Bounds on the magnetization curve of the spin-3/2 Heisenberg antiferromagnet on the breathing kagome lattice, J = (1/3, 1)

Spins 3/2 sit on the infinite breathing kagome lattice. Its 2D cell has three sites (A1 to A3), and A2(1,−1) is A2 shifted by (1,−1) cells. Each cell's six bonds form two symmetry classes:
class 1, J₁ = 1/3: A1–A2, A1–A3, A2–A3 (making triangles)
class 2, J₂ = 1: A1–A2(1,−1), A1–A3(0,−1), A2–A3(−1,0) (making triangles)
H = Σ J Sᵢ·Sⱼ − h Σ Sᶻᵢ counts each bond once, with ħ = 1. Bound the ground-state energy per site e at every h ≥ 0, and the field h* at which all spins become polarized.

Decimal bounds and ranges are rounded outwards (lower ends down, upper ends up). Gaps and the trial energy's size come from the rounded bounds.

Let c₁, c₂ be the mean of ⟨S·S⟩ over each class, and m that of ⟨Sᶻ⟩. Then e = (1/3)c₁ + c₂ − hm. A piece with total spin T has Tᶻ ≤ T, so any rising line under its levels, plotted against T, is an operator inequality in Tᶻ. Averaged over the piece's symmetry copies, it holds for these means in any state. S₁, S₂, … are a piece's spins as listed, and a sum of spins shares its letter with its quantum number.

The bond A1–A2 has levels −15/4, −11/4, −3/4, 9/4 at T = 0, 1, 2, 3, so c₁ ≥ max[−15/4, 2m − 15/4, 4m − 19/4, 6m − 27/4].
The bond A1–A2(1,−1) likewise gives c₂ ≥ max[−15/4, 2m − 15/4, 4m − 19/4, 6m − 27/4].
(a) On the triangle {A1, A3(0,−1), A2(1,−1)}, T = S₁+S₂+S₃ gives S₁·S₂ + S₁·S₃ + S₂·S₃ = (1/2)T(T+1) − 45/8. Its lowest level for each T is −21/4, −15/4, −5/4, 9/4, 27/4 at T = 1/2, 3/2, 5/2, 7/2, 9/2, and Tᶻ averages to 3m. So
  3c₂ ≥ max[−21/4, (9/2)m − 6, (15/2)m − 15/2, (21/2)m − 10, (27/2)m − 27/2].
(b) The triangle {A1, A2, A3} has the levels of (a), and Tᶻ averages to 3m. So
  3c₁ ≥ max[−21/4, (9/2)m − 6, (15/2)m − 15/2, (21/2)m − 10, (27/2)m − 27/2].

Minimizing e under these, with c₁ ≤ 9/4, c₂ ≤ 9/4 and |m| ≤ 3/2, gives a broken line:
h | optimal c₁, c₂ | optimal m | e ≥
0 to 2 | −7/4, −7/4 | 1/6 | −7/3 − (1/6)h
2 to 10/3 | −5/4, −5/4 | 1/2 | −5/3 − (1/2)h
10/3 to 14/3 | −5/12, −5/12 | 5/6 | −5/9 − (5/6)h
14/3 to 6 | 3/4, 3/4 | 7/6 | 1 − (7/6)h
above 6 | 9/4, 9/4 | 3/2 | 3 − (3/2)h
As e is concave in h, and its slope is at least −3/2, only the corners need proof, each by a positive combination of the inequalities:
  h = 0: e = c₂ + (1/3)c₁ ≥ −7/4 − 7/12 = −7/3
  h = 2: e = (1/2)(2c₂ − 3m) + (1/6)(2c₁ − 3m) ≥ −2 − 2/3 = −8/3
  h = 10/3: e = (1/2)(2c₂ − 5m) + (1/6)(2c₁ − 5m) ≥ −5/2 − 5/6 = −10/3
  h = 14/3: e = (1/2)(2c₂ − 7m) + (1/6)(2c₁ − 7m) ≥ −10/3 − 10/9 = −40/9
  h = 6: e = (1/2)(2c₂ − 9m) + (1/6)(2c₁ − 9m) ≥ −9/2 − 3/2 = −6

Trial states give upper bounds. In the cone state the spins have azimuth 0° at A1, 120° at A2, 240° at A3 in every cell, and one polar angle θ. So e ≤ −(3/2) sin²θ + 3 cos²θ − (3/2)h cos θ, which is least at cos θ = (1/6)h, up to 1.
State 1 has each class-2 triangle at its lowest level with T = Tᶻ = 1/2, shared equally by its sites: c₁ = 1/36, c₂ = −7/4 and m = 1/6, so e ≤ −47/27 − (1/6)h.
State 2 has each class-2 triangle at its lowest level with T = Tᶻ = 3/2, shared equally by its sites: c₁ = 1/4, c₂ = −5/4 and m = 1/2, so e ≤ −7/6 − (1/2)h.
State 3 has each class-2 triangle at its lowest level with T = Tᶻ = 5/2, shared equally by its sites: c₁ = 25/36, c₂ = −5/12 and m = 5/6, so e ≤ −5/27 − (5/6)h.
State 4 has each class-2 triangle at its lowest level with T = Tᶻ = 7/2, shared equally by its sites: c₁ = 49/36, c₂ = 3/4 and m = 7/6, so e ≤ 65/54 − (7/6)h.
State 5 has all spins up: c₁ = 9/4, c₂ = 9/4 and m = 3/2, so e ≤ 3 − (3/2)h.

The pieces are added one at a time below. Gaps are relative to 1.740, the size of the trial energy at h = 0. The last column is what the inequalities allow once e is at most the trial energy, before that is rounded.
h | e ≥ from bonds | with (a) | with (b) | e ≤ | gap | m over its saturated value
0 | −5.000 | −3.000 | −2.334 | −1.740 (state 1) | 34% | ≤ 0.31
1 | −5.000 | −3.056 | −2.500 | −1.907 (state 1) | 34% | ≤ 0.41
2 | −5.000 | −3.223 | −2.667 | −2.166 (state 2) | 29% | ≤ 0.57
3 | −5.167 | −3.667 | −3.167 | −2.685 (state 3) | 28% | 0.07 to 0.71
4 | −5.667 | −4.223 | −3.889 | −3.518 (state 3) | 21% | 0.28 to 0.83
5 | −6.167 | −5.084 | −4.834 | −4.629 (state 4) | 12% | 0.51 to 0.92

Above h = 6 the lower bound equals the polarized state's energy, so h* ≤ 6. The cone is lower than that state up to h = 6. So h* = 6 exactly.